An infinite linear chain of Hg, with a cell of 4.2 bohr and model ions

The chain runs along x with period a = 4.2 bohr, and each cell holds Hg at (0, 0, 0), given as (x/a, y, z) with y and z in bohr. The atoms are clamped model ions, with Z = 2, r_c = 1 for Hg. They repel as point charges, and attract an electron by −Z[erf(2r/r_c + 2) + erf(2r/r_c − 2)]/2r. Electrons, N = 2 per cell, move in all of three-dimensional space with kinetic energy p²/2 and repulsion 1/r (atomic units). Bound the ground-state energy per cell, e, in the limit of long periodic supercells. Then do the same for a second geometry (linear chain), with N = 2. That chain runs along x with period a = 7.6 bohr, and each cell holds Hg at (0, 0, 0), given as (x/a, y, z) with y and z in bohr.

Bounds are rounded outwards (lower ones down, upper ones up). Gaps, percentages and bounds on energy differences come from the printed numbers.

From below. Replace the repulsion by erf(r/s)/r with s = 2.6, which is smaller and has a positive Fourier transform. Its energy then lies above its tangent at any reference charge (Onsager). Neutralize each ion by Gaussian clouds ∝ exp(−r²/w²), with the charges 1.1 (w = 1.7) + 0.9 (w = 2.5). The electrons become independent, and a cloud of charge q adds q erf(r/√(w² + s²))/r to its ion's potential, which makes it short-ranged:

r | 0.8 | 2 | 3 | 5 | 7
Hg | −0.047 | −0.39 | −0.13 | −0.014 | −0.0010

The constants per cell are −N/(s√π) = −0.4340 for the electrons' self-energy, −0.5771 for the clouds', and 0.1266 from the leftover repulsions Σqq′ erfc(d/√(w² + w′² + s²))/d between sites at distance d. They come from these pairs, at unrounded d:

pair | d | number per cell | energy
Hg–Hg | 4.200 | 1 | 0.1251
Hg–Hg | 8.400 | 1 | 0.0015
others | – | – | 4×10⁻⁶

Neumann walls can only lower the levels, so cut space at a centred tube of cross-section 12 × 12. Outside it the potential exceeds −0.0058, so nothing there lies below the Fermi level, −0.0440. Each screened ion's potential is negative from the walls on, so adding its mirror images lowers the potential inside and makes it periodic. Those bands are certified with 1231 cosine and plane waves, where a Schur complement for the others costs 0.00011 (partly a fixed safety margin on the levels), and on 37 k-points, where concavity in k costs 0.00041. With both allowances they sum to at least −0.3836, and the occupied ones, with all but the farthest waves' part of that complement, are:

band | parity | near k = 0 | sampled range | electrons | energy
1 | even in y, even in z | −0.282 | −0.282 to −0.021 | 1.84 | −0.3759
2 | even in y, odd in z | −0.044 | −0.044 to 0.227 | 0.08 | −0.0036
3 | odd in y, even in z | −0.044 | −0.044 to 0.227 | 0.08 | −0.0036
The energies total −0.3831. Concavity, the farthest waves and rounding take off another 0.0005.

From above. Take Bloch orbitals that vanish on the walls (1040 waves, periodic parts frozen around each of 13 k-points). Confining the electric field to the tube can only raise its energy (Thomson), which bounds the electrostatics by an Ewald sum over mirror images, whose cores only repel. The freezing damps exchange at separation r by no more than a factor 1 − (r/30)², and what lies beyond is negative and dropped.

trial state | kinetic | ions and Hartree ≤ | exchange ≤ | e ≤ | time
unpolarized | 0.4200 | −0.9702 | −0.3786 | −0.928 | 1 s

The lower bound depends on the clouds as follows, each with its own s. The sums list the three constants in the order above, and gaps are relative to the trial state's exchange energy.

clouds | s | constants + bands | e ≥ | gap to −0.928, over 0.3786 | time
points (w = 0) | 3.2 | −0.3526 − 0.7052 + 0.0605 − 0.3311 | −1.329 | 106% | 0.6 s
2 (w = 2.1) | 2.6 | −0.4340 − 0.5717 + 0.1273 − 0.3897 | −1.269 | 90% | 0.6 s
1.1 (w = 1.7) + 0.9 (w = 2.5) | 2.6 | −0.4340 − 0.5771 + 0.1266 − 0.3836 | −1.269 | 90% | 0.6 s

At fixed clouds, s trades two losses, measured here in the best trial state: the dropped repulsion erfc(r/s)/r, mirror images included, and the energy of the density's fluctuations about its mean.

s | dropped repulsion | fluctuations | constants + bands | e ≥
1.2 | 0.0383 | 0.596 | −0.9403 − 0.7199 + 0.0615 − 0.0666 | −1.666
1.8 | 0.0831 | 0.314 | −0.6269 − 0.6600 + 0.0833 − 0.1588 | −1.363
2.6 | 0.161 | 0.164 | −0.4340 − 0.5771 + 0.1266 − 0.3836 | −1.269
3.2 | 0.228 | 0.111 | −0.3526 − 0.5201 + 0.1677 − 0.5869 | −1.292
3.9 | 0.310 | 0.0754 | −0.2893 − 0.4622 + 0.2215 − 0.8237 | −1.354

The walls can also be moved in. The spreads are the electrons' uncertified rms y and z.

tube | potential outside ≥ | e ≥ (Neumann) | spread | e ≤ (Dirichlet) | spread
7 × 7 | −0.12 | −1.382 | 1.60, 1.60 | −0.835 | 1.19, 1.19
10 × 10 | −0.021 | −1.277 | 1.56, 1.56 | −0.915 | 1.49, 1.40
12 × 12 | −0.0058 | −1.269 | 1.56, 1.56 | −0.928 | 1.56, 1.46

So −1.269 ≤ e ≤ −0.928, a gap of 0.171 per electron. Per cell it is 90% of the trial exchange energy and 37% of the upper bound's size. Narrowing the tube to 7 × 7 costs 0.113 below and 0.093 above. At s = 2.6 the two losses make up 47.2% and 48.1% of the gap, and the band sum's allowances 0.2%, which leaves 4.5% for the rest.

The second chain. With s = 3.5 and the clouds 2 (w = 2.1), the pair terms include 0.0101 from 1 Hg–Hg at 7.600. In a tube of 12 × 12, the floor outside is −0.014 and the bands fill to −0.185:

band | parity | near k = 0 | sampled range | electrons | energy
1 | even in y, even in z | −0.219 | −0.219 to −0.185 | 2 | −0.4080
Concavity, the farthest waves and rounding take off another 0.0004.

trial state | kinetic | ions and Hartree ≤ | exchange ≤ | e ≤ | time
unpolarized | 0.3234 | −0.9452 | −0.3566 | −0.978 | 1 s

clouds | s | constants + bands | e ≥ | gap to −0.978, over 0.3566 | time
points (w = 0) | 4 | −0.2821 − 0.5642 + 0.0038 − 0.3908 | −1.234 | 72% | 2 s
2 (w = 2.1) | 3.5 | −0.3224 − 0.4916 + 0.0101 − 0.4084 | −1.213 | 66% | 2 s
1.1 (w = 2.1) + 0.9 (w = 2.2) | 3.5 | −0.3224 − 0.4872 + 0.0107 − 0.4135 | −1.213 | 66% | 2 s

s | dropped repulsion | fluctuations | constants + bands | e ≥
1.6 | 0.0410 | 0.389 | −0.7052 − 0.6690 + 0.0008 − 0.0755 | −1.449
2.4 | 0.0789 | 0.189 | −0.4702 − 0.5910 + 0.0026 − 0.2036 | −1.263
3.5 | 0.134 | 0.0867 | −0.3224 − 0.4916 + 0.0101 − 0.4084 | −1.213
4.4 | 0.181 | 0.0517 | −0.2564 − 0.4251 + 0.0226 − 0.5688 | −1.228
5.2 | 0.224 | 0.0349 | −0.2170 − 0.3769 + 0.0383 − 0.7038 | −1.260

tube | potential outside ≥ | e ≥ (Neumann) | spread | e ≤ (Dirichlet) | spread
7 × 7 | −0.14 | −1.374 | 1.63, 1.63 | −0.860 | 1.21, 1.21
10 × 10 | −0.036 | −1.225 | 1.60, 1.60 | −0.966 | 1.47, 1.47
12 × 12 | −0.014 | −1.213 | 1.54, 1.54 | −0.978 | 1.55, 1.55

So −1.213 ≤ e ≤ −0.978, a gap of 0.118 per electron. Per atom, the second energy minus the first lies between −0.285 and 0.291, though the upper bounds alone differ by −0.050.